Density-matrix bounds for HBF as the B–F bond stretches, (7e, 6o)

The model geometry is Cs, with these bond lengths in Å: B–F 1.30; B–H 1.22. Angle: H–B–F 121°. From there B–F is set to r = 1.1, 1.3, 1.6, 1.9, 2.2 and 2.6 Å, the pieces moving rigidly. At each point H is the Coulomb Hamiltonian of 7 electrons in the 6 natural orbitals of a ²A′ CASSCF/cc-pVDZ solution, with 4 inner orbitals (4 a′) kept full. This finite model is defined by its integrals in double precision, and its lower bounds say nothing about the continuum.

Orbitals at 1.3 Å (Cs labels; main atomic weights; outer means beyond the valence shells):
1 (a′): F 2p
2 (a′): σ(B–F); F 2p 76%, B 2p 13%
3 (a″): F 2pπ
4 (a′): on B; B 2p 61%, B 2s 30%
5 (a″): partly outer F p
6 (a′): σ*(B–F); B 2p 34%, B 2s 15%, non-valence 33%

E(r) is H's lowest doublet eigenvalue, in millihartree (mEh) from −124.681 hartree. The correlation energy will mean its depth below Φ, the high-spin determinant of these orbitals with most weight in that state. How do the lower bounds hold up along this path, and what do they prove about its shape?

Energy bounds are rounded outwards (lower ones down, upper ones up). The gaps and percentages that follow come from the printed numbers.

⟨H⟩ is linear in the one- and two-electron density matrices (the moments), so its minimum under conditions that every state obeys is a lower bound, here certified in interval arithmetic. The minimizing moments are called the optimum. With annihilators a, occupations n = a†a and their total N, ⟨B†B⟩ ≥ 0 for any linear combination B of monomials aa (D), a†a† (Q) or a†a (G). For aaa (T1) or a†aa (T2), the three-electron terms cancel in ⟨B†B + BB†⟩ ≥ 0. With S_z = S = 1/2, the sum rules are ⟨X(N↑ − 4)⟩ = ⟨X(N↓ − 3)⟩ = ⟨XS₊⟩ = 0 for X = 1 or a†a.

Full CI gives the trial state Ψ (²A′), which is numerically exact, so the gaps below are the lower bounds' own slack.
r | natural occupations | weight of Φ | correlation energy | E ≤
1.1 Å | 2.00 1.99 1.98 1.00 0.02 0.01 | 0.98 | 51.6 | 8.669
1.3 Å | 2.00 1.98 1.98 1.00 0.02 0.02 | 0.98 | 58.8 | −58.643
1.6 Å | 2.00 1.98 1.97 1.00 0.03 0.02 | 0.97 | 66.5 | −24.617
1.9 Å | 2.00 1.98 1.95 1.00 0.05 0.02 | 0.96 | 72.3 | 39.990
2.2 Å | 2.00 1.98 1.91 1.01 0.08 0.02 | 0.94 | 81.1 | 96.842
2.6 Å | 1.99 1.99 1.80 1.01 0.19 0.01 | 0.84 | 104 | 143.890

Lower bounds, with each gap as a share of the correlation energy:
r | DQ | DQG | DQG+T1 | DQG+T1+T2
1.1 Å | −160.9 (329%) | 7.820 (1.6%) | 8.203 (0.90%) | 8.614 (0.11%)
1.3 Å | −266 (353%) | −59.650 (1.7%) | −59.290 (1.1%) | −58.762 (0.20%)
1.6 Å | −265 (361%) | −25.887 (1.9%) | −25.528 (1.4%) | −24.774 (0.24%)
1.9 Å | −207 (342%) | 38.202 (2.5%) | 38.840 (1.6%) | 39.889 (0.14%)
2.2 Å | −149 (303%) | 94.46 (2.9%) | 95.509 (1.6%) | 96.775 (0.083%)
2.6 Å | −146 (279%) | 141.62 (2.2%) | 142.782 (1.1%) | 143.831 (0.057%)
mean seconds | 0.3 | 0.5 | 0.8 | 4.3

Next is the DQG optimum, uncertified. An eigenvalue is the least value of a condition's mean square over B with coefficients of norm 1 (– if above −10⁻⁵).
r | DQG gap | largest difference from Ψ's occupations | T1 eigenvalue | T2 eigenvalue | gap closed by T1
1.1 Å | 0.849 | 0.0009 | −0.00043 | −0.00068 | 45%
1.3 Å | 1.007 | 0.0011 | −0.00047 | −0.00070 | 36%
1.6 Å | 1.270 | 0.0016 | −0.00061 | −0.0010 | 28%
1.9 Å | 1.788 | 0.0034 | −0.0013 | −0.0021 | 36%
2.2 Å | 2.382 | 0.0044 | −0.0019 | −0.0037 | 44%
2.6 Å | 2.27 | 0.0043 | −0.0019 | −0.0037 | 51%

At 1.3 Å, Ψ has the leading weights |222100⟩ 0.980, |211111⟩ 0.0075, |220120⟩ 0.0052 (digits are occupations of that point's natural orbitals, in order). The DQG optimum violates T2, for example on orbitals 2 [σ(B–F)], 3 [F 2pπ], 5 [partly outer F p] and 6 [σ*(B–F)]. Take B₁ = a†₆↓a₆↑a₅↑ and B₂ = a†₃↓a₆↑a₂↑ (braces are anticommutators).
rounded mean of | Ψ | DQG
{B₁†, B₁} = n₅↑n₆↑(1−n₆↓) + (1−n₅↑)(1−n₆↑)n₆↓ = n₆↓ + n₅↑n₆↑ − n₅↑n₆↓ − n₆↑n₆↓ | 0.00300 | 0.00279
{B₂†, B₂} = n₂↑(1−n₃↓)n₆↑ + (1−n₂↑)n₃↓(1−n₆↑) | 0.00027 | −0.00006
{B₁†, B₂} = [n₆↑ + (1−n₆↑)]a†₃↓a†₅↑a₆↓a₂↑ = a†₃↓a†₅↑a₆↓a₂↑ | −0.00071 | −0.00081
The last column's −0.00006 for B₂ is already impossible, and the cross term makes it worse. For B = B₁ + 3B₂, ⟨B†B + BB†⟩ = 0.00279 − 9×0.00006 − 6×0.00081 = −0.00261, against 0.00117 in Ψ. Alone, this 2×2 block gives E ≥ −59.642, closing 0.8% of the gap.

That optimum also violates T1, for example on orbitals 2 [σ(B–F)], 3 [F 2pπ], 5 [partly outer F p] and 6 [σ*(B–F)]. Take B₁ = a₅↑a₃↓a₂↓ and B₂ = a₆↓a₂↓a₂↑.
rounded mean of | Ψ | DQG
{B₁†, B₁} = n₂↓n₃↓n₅↑ + (1−n₂↓)(1−n₃↓)(1−n₅↑) = 1 − n₂↓ − n₃↓ − n₅↑ + n₂↓n₃↓ + n₂↓n₅↑ + n₃↓n₅↑ | 0.00340 | 0.00331
{B₂†, B₂} = n₂↑n₂↓n₆↓ + (1−n₂↑)(1−n₂↓)(1−n₆↓) | 0.00045 | 0.00005
{B₁†, B₂} = −[n₂↓ + (1−n₂↓)]a†₃↓a†₅↑a₆↓a₂↑ = −a†₃↓a†₅↑a₆↓a₂↑ | 0.00071 | 0.00081
In the last column the cross term's size exceeds the Cauchy–Schwarz limit √(0.00331×0.00005) = 0.00041. For B = B₁ − 3B₂, ⟨B†B + BB†⟩ = 0.00331 + 9×0.00005 − 6×0.00081 = −0.00110, against 0.00319 in Ψ. Alone, this 2×2 block gives E ≥ −59.647, closing 0.3% of the gap.

At 2.2 Å, where the DQG gap is largest in mEh, Ψ has the leading weights |222100⟩ 0.943, |220120⟩ 0.027, |220210⟩ 0.0084. The DQG optimum violates T1, for example on orbitals 1 [F 2p], 2 [F 2pπ] and 6 [outer F p]. For B = a₆↑a₂↑a₁↓, {B†, B} = n₁↓n₂↑n₆↑ + (1−n₁↓)(1−n₂↑)(1−n₆↑) = 1 − n₁↓ − n₂↑ − n₆↑ + n₁↓n₂↑ + n₁↓n₆↑ + n₂↑n₆↑ has the mean 0.0002 in Ψ, but −0.0004 in that optimum. Alone, this inequality gives E ≥ 94.52, closing 2.5% of the gap.

That optimum also violates T2, for example on orbitals 2 [F 2pπ], 5 [σ*(B–F)] and 6 [outer F p]. Take B₁ = a†₅↑a₆↓a₂↑ and B₂ = a†₅↓a₆↓a₂↓.
rounded mean of | Ψ | DQG
{B₁†, B₁} = n₂↑(1−n₅↑)n₆↓ + (1−n₂↑)n₅↑(1−n₆↓) = n₅↑ − n₂↑n₅↑ + n₂↑n₆↓ − n₅↑n₆↓ | 0.0036 | 0.0033
{B₂†, B₂} = n₂↓(1−n₅↓)n₆↓ + (1−n₂↓)n₅↓(1−n₆↓) | 0.0005 | −0.0001
{B₁†, B₂} = −[n₆↓ + (1−n₆↓)]a†₂↑a†₅↓a₅↑a₂↓ = −a†₂↑a†₅↓a₅↑a₂↓ | −0.0009 | −0.0018
The last column's −0.0001 for B₂ is already impossible, and the cross term makes it worse. For B = B₁ + 2B₂, ⟨B†B + BB†⟩ = 0.0033 − 4×0.0001 − 4×0.0018 = −0.0043, against 0.0020 in Ψ. Alone, this 2×2 block gives E ≥ 94.52, closing 2.5% of the gap.

At 2.6 Å, Ψ has the leading weights |222100⟩ 0.842, |221110⟩ 0.093, |220120⟩ 0.035. The DQG optimum violates T1, for example on orbitals 1 [F 2p], 2 [F 2pπ] and 6 [outer F p]. For B = a₆↑a₂↑a₁↓, {B†, B} = n₁↓n₂↑n₆↑ + (1−n₁↓)(1−n₂↑)(1−n₆↑) = 1 − n₁↓ − n₂↑ − n₆↑ + n₁↓n₂↑ + n₁↓n₆↑ + n₂↑n₆↑ has the mean 0.0001 in Ψ, but −0.0008 in that optimum. Alone, this inequality, the better of two tried, gives E ≥ 141.69, closing 3.1% of the gap.

One point's lower bound and another's upper bound enclose E(2.6 Å) − E(1.3 Å), which the trial energies put at 202.533.
conditions | at least | at most | width over that
DQG | 141.62 − (−58.643) = 200.263 | 143.890 − (−59.650) = 203.54 | 1.6%
DQG+T1 | 142.782 − (−58.643) = 201.425 | 143.890 − (−59.290) = 203.18 | 0.87%
DQG+T1+T2 | 143.831 − (−58.643) = 202.474 | 143.890 − (−58.762) = 202.652 | 0.088%
DQG proves that 1.3 Å is the lowest of these points in this orbital space, whereas DQ cannot rule out 1.1 Å, 1.6 Å, 1.9 Å, 2.2 Å or 2.6 Å.